Lowest level of a quantum-well structure with 350 meV barriers

In this cross-section the outer rectangles reach to infinity. The inner columns are 3, 5 and 3 nm wide, and the inner rows, from the top, 6 and 8 nm high.

  1    2    3    4    5
 [6]  [7]   8   [9]  10
 11  [12] [13] [14]  15
 16  [17]  18   19   20

Brackets mark the well material, with V = 0 and effective mass m = 0.067. Elsewhere V = 350 meV and m = 0.1. Bound the lowest level E of −∇·c∇ + V in the plane, where c = (38.1/m) meV·nm², and its binding energy below the continuum of the quantum wells. Then bound the probabilities of some well-occupied rectangles.

Bounds, including those on the binding energy and probabilities, are rounded outwards (lower ones down, upper ones up). Gaps, binding energies and the probabilities' ranges come from the printed bounds.

In meV and nm, c = 568.7 in the well and 381.0 outside. Motion along any one column or row costs at least that line's one-dimensional lowest level ε.

line | well widths | ε ≥
column 1, 6, 11, 16 | 6 nm | 67.4
column 2, 7, 12, 17 | unbounded | 0
column 3, 8, 13, 18 | 8 nm | 45.3
column 4, 9, 14, 19 | 14 nm | 19.1
column 5, 10, 15, 20 | no well | 350
row 1, 2, 3, 4, 5 | no well | 350
row 6, 7, 8, 9, 10 | unbounded and 3 nm | 0
row 11, 12, 13, 14, 15 | 11 nm | 28.1
row 16, 17, 18, 19, 20 | 3 nm | 147.6

The outermost lines put the continuum's edge between 67.402 and 67.403. With ε as the potential along the other axis, and the smaller c throughout, the adiabatic bound is E ≥ 41.9 by columns and 28.3 by rows. Hard walls around an 11×8 nm rectangle give E ≤ 568.7×185π²/7744 ≤ 134.1, too high to show binding.

Hersch's method gives each shared border its own number p, and adds p∫ψ² over that border to the energy on one side and −p∫ψ² on the other, which changes nothing in total. Each rectangle then separates into intervals with these Robin coefficients at their ends (c∂ψ/∂n + pψ = 0), and E is at least the lowest rectangle's level. The table gives each interval's two coefficients and its ground state, with rounded constants and coordinates measured within the rectangle, and adds up the exact levels, each rounded down.

rectangle | x ends: ground state | y ends: ground state | level ≥
1 | (open, 0): 1 | (−330, open): exp(−0.866y) | 350 − 285.9 = 64.1
2 | (0, 320): cos(0.381x) | (−360, open): exp(−0.945y) | 350 + 55.4 − 340.2 = 65.2
3 | (−320, −290): cosh(0.847(5−x) − 1.5) | (−80, open): exp(−0.210y) | 350 − 273.1 − 16.8 = 60.1
4 | (290, 190): cos(0.557x − 0.94) | (−390, open): exp(−1.02y) | 350 + 118.0 − 399.3 = 68.7
5 | (−190, open): exp(−0.499x) | (−270, open): exp(−0.709y) | 350 − 94.8 − 191.4 = 63.8
6 | (open, −20): exp(0.0352x) | (240, 330): sin(0.328(6−y) + 0.51) | −0.8 + 61.1 = 60.3
7 | (20, 190): cos(0.311x − 0.11) | (−60, 360): sin(0.101(6−y) + 0.16) | 55.0 + 5.7 = 60.7
8 | (−190, −150): cosh(0.532(5−x) − 0.95) | (−260, 80): cosh(0.683(6−y) + 0.32) | 350 − 108.0 − 177.6 = 64.4
9 | (150, 320): cos(0.465x − 0.52) | (−190, 390): sinh(0.330(6−y) + 0.52) | 123.0 − 61.9 = 61.1
10 | (−320, open): exp(−0.840x) | (−90, 270): sinh(0.219(6−y) + 0.32) | 350 − 268.8 − 18.3 = 62.9
11 | (open, −230): exp(0.604x) | (0, −240): cosh(0.630y) | 350 − 138.9 − 151.3 = 59.8
12 | (230, −30): sin(0.265x + 0.58) | (170, 60): sin(0.189y + 0.56) | 39.8 + 20.3 = 60.1
13 | (30, 80): cos(0.185x − 0.28) | (310, 260): sin(0.269y + 0.46) | 19.5 + 41.1 = 60.6
14 | (−80, 340): sin(0.216(3−x) + 0.35) | (350, 190): sin(0.260y + 0.40) | 26.4 + 38.4 = 64.8
15 | (−340, open): exp(−0.892x) | (220, 90): sin(0.243y + 0.40) | 350 − 303.5 + 22.4 = 68.9
16 | (open, −330): exp(0.866x) | (open, 0): 1 | 350 − 285.9 = 64.1
17 | (330, 110): cos(0.443x − 0.92) | (open, −170): exp(0.299y) | 111.7 − 50.9 = 60.8
18 | (−110, 20): cosh(0.308(5−x) + 0.17) | (open, −310): exp(0.814y) | 350 − 36.2 − 252.3 = 61.5
19 | (−20, 240): sin(0.314(3−x) + 0.46) | (open, −350): exp(0.919y) | 350 + 37.6 − 321.6 = 66.0
20 | (−240, open): exp(−0.630x) | (open, −220): exp(0.577y) | 350 − 151.2 − 127.1 = 71.7

Hence E ≥ 59.8, set by rectangle 11. Subdividing tightens this. Each row below uses the optimal p on its grid for the lower bound, and Rayleigh–Ritz with piecewise biquadratic functions for the upper one. Those end in exponential tails.

parts per inner side | per open side | numbers p | lower | upper | gap/binding | time
1 | 1 | 31 | 61.00 | 74.99 | 741% | 7 ms
2 | 2 | 142 | 64.23 | 66.26 | 107% | 20 ms
4 | 4 | 604 | 65.14 | 65.58 | 23% | 50 ms
8 | 8 | 2488 | 65.41 | 65.52 | 5.8% | 0.3 s
16 | 17 | 10676 | 65.485 | 65.513 | 1.5% | 3.1 s

It binds by 1.889 to 1.918 meV (the table divides by the first), where the adiabatic bound allows 25.6 and the certificate 7.7.

Add a potential ±v where the ground state has probability P. As a trial state it gives E(±v) ≤ E ± vP, so with E ≤ 65.513, Hersch's lower bounds on E(+v) and E(−v) confine P.

place | v | E(+v) ≥ | E(−v) ≥ | proved range of P | best trial state
13 | 2 | 66.272 | 64.482 | 37.9% to 51.6% | 45.0%
12 | 5 | 66.193 | 64.558 | 13.6% to 19.1% | 16.4%
6 | 2 | 65.652 | 65.004 | 6.9% to 25.5% | 14.8%
14 | 5 | 65.946 | 64.816 | 8.6% to 14.0% | 11.3%
the barrier | 5 | 65.709 | 65.108 | 3.9% to 8.1% | 6.0%